Is there a complete gap above band 1 of a centred rectangular lattice with plane group c2mm?

An atom in the infinite continuum has H = −∇² + V with

V = 5 cos x cos y + 2 cos 2x.

The coordinates are the phases bᵢ·r of the conventional cell's reciprocal basis, so ∇² = ∂x² + 1.5∂y², with energies in units of ħ²b₁²/2m. Reciprocal vectors G = (h, j) have integer entries with h + j even, and |G|² = h² + 1.5j². Bound Δ = min E₂(k) − max E₁(k), over the whole Brillouin zone of the primitive cell.

Bounds are rounded outwards (lower ones down, upper ones up), and squared distances are rounded up. Percentages and bounds on Δ come from the printed numbers, unless marked “before rounding” or “by slope”.

Term by term V ≥ −(5×1 + 2×1) = −7, and subdividing the cell proves V ≥ v = −3.57. Treated as separate oscillators (uncertified), the wells give no gap above band 1, to the digits shown.

well at (in units of π) | per primitive cell | V | curvatures κ | quanta √(2κ) | lowest level
(0.71, 0) | 2 | −3.56 | 4.69, 4.88 | 3.06, 3.12 | −0.47

Symmetry and time reversal leave 1/4 of the zone, a quadrilateral with corners Γ = (0, 0), (1, 0), (1, 1/6) and (0, 5/6), where |k|² ≤ 25/24. Plane waves up to a cutoff give upper bounds. On the rest H(k) ≥ d(G) = (|G| − |k|max)² − 3.57. If every d exceeds 0.5, subtracting Σ V|G⟩⟨G|V/(d − 0.5) over them (Schur) gives a lower matrix, whose levels below 0.5 are lower bounds at every k. Where a coarse search puts the edges, the two matrices give:

G² up to | waves | least d | E₁ at (1, 0) | E₂ at (1, 0)
6 | 9 | (√10 − 1.02)² − 3.57 ≈ 1.0 | [−4.004, −0.904] | [−3.080, −0.308]
16 | 23 | (√22 − 1.02)² − 3.57 ≈ 9.9 | [−1.0155, −1.0123] | [−0.578, −0.566]
38.5 | 51 | (√40 − 1.02)² − 3.57 ≈ 24.6 | [−1.014111, −1.014106] | [−0.573237, −0.573195]

With 51 waves, the symmetry points and corners show that Δ ≤ −0.573 + 1.015 = 0.442:

k | levels for V = 0 | E₁ | E₂
Γ | 0, 5/2 (×4) | [−1.474, −1.473] | [0.438, 0.439]
(1/2, 1/2) | 5/8 (×2) | [−1.267, −1.266] | [−0.292, −0.291]
(1, 0) | 1 (×2) | [−1.015, −1.014] | [−0.574, −0.573]
(1, 1/6) | 25/24 (×3) | [−1.055, −1.054] | [−0.537, −0.536]

In between, use that H(k) − |k|² is affine in k. Cut the domain into six cells and freeze the lowest state of each centre. Its energy is at least E₁ and convex in k, so the corners prove E₁ ≤ −0.833:

corners | top Ritz value there
Γ, (1/2, 0), (1/2, 1/12) | −1.430, −1.302, −1.296
Γ, (1/2, 1/12), (1/2, 1/2) | −1.382, −1.295, −1.068
Γ, (1/2, 1/2), (0, 5/6) | −1.256, −1.133, −0.833
(1/2, 0), (1, 0), (1/2, 1/12) | −1.295, −0.846, −1.291
(1/2, 1/12), (1, 0), (1, 1/6) | −1.186, −0.931, −0.954
(1/2, 1/12), (1, 1/6), (1/2, 1/2) | −1.208, −0.912, −1.197

For E₂, cut the domain afresh, and in each cell add to the lower matrix a large multiple of the projector on the centre's lowest state. That has rank one, so the least eigenvalue μ is still at most E₂. For any point c, μ − |k − c|² is concave in k, so its least value at the corners bounds the whole cell. With rounded entries this gives E₂ ≥ −0.713:

corners | μ there | c | squared distance to c | least difference
Γ, (1/2, 0), (1/2, 1/12) | 0.410, −0.068, −0.089 | (1/2, 1/12) | 0.261, 0.011, 0 | −0.089
Γ, (1/2, 1/12), (1/2, 1/2) | 0.401, −0.083, −0.427 | (1/2, 1/2) | 0.625, 0.261, 0 | −0.427
Γ, (1/2, 1/2), (0, 5/6) | 0.414, −0.410, −0.547 | (0.17, 0.72) | 0.807, 0.182, 0.049 | −0.596
(1/2, 0), (1, 0), (1/2, 1/12) | −0.077, −0.713, −0.092 | (1, 0) | 0.250, 0, 0.261 | −0.713
(1/2, 1/12), (1, 0), (1, 1/6) | −0.200, −0.638, −0.613 | (1, 0.03) | 0.255, 0.002, 0.029 | −0.642
(1/2, 1/12), (1, 1/6), (1/2, 1/2) | −0.136, −0.658, −0.301 | (0.96, 0.19) | 0.229, 0.003, 0.356 | −0.661

Conversely, E₁ ≥ −1.014111 at (1, 0) and E₂ ≤ −0.573195 there too, so Δ ≤ 0.440916. The slack is the distance to that, as a share of its size. Now bisect the worst cell repeatedly, each half keeping its parent's bound if that is better. Here the corner values and distances aren't rounded. For comparison, the last column uses only that √(E + 3.57) has slope at most 1 in k, with at least as many cells.

cells | max E₁ ≤ | min E₂ ≥ | Δ ≥ | slack | time | Δ ≥, by slope
2 + 2 | −0.727 | −1.075 | −0.348 | 179% | 11 ms | −3.578
6 + 6 | −0.833 | −0.713 | 0.120 | 73% | 49 ms | −2.130
24 + 24 | −0.996 | −0.581 | 0.415 | 5.9% | 0.2 s | −0.535
100 + 100 | −1.014106 | −0.573237 | 0.440869 | 0.011% | 0.9 s | 0.150

So 0.440869 ≤ Δ ≤ 0.440916, and the gap is complete. Before rounding, the cutoff's uncertainty in the two levels behind the upper bound makes up nearly all of this interval. Discarding the cells whose bounds rule them out puts the maximum within 0.026 of (1, 0) and the minimum within 0.026 of (1, 0), up to symmetry.

The same proof at other depths gives:

V scaled by | max E₁ | min E₂ | Δ
0.25 | [0.707, 0.709] | [0.707, 0.709] | [−0.002, 0.002]
0.5 | [0.177, 0.178] | [0.331, 0.332] | [0.153, 0.155]
0.75 | [−0.406, −0.405] | [−0.099, −0.098] | [0.306, 0.308]
1 | [−1.014111, −1.014106] | [−0.573237, −0.573195] | [0.440869, 0.440916]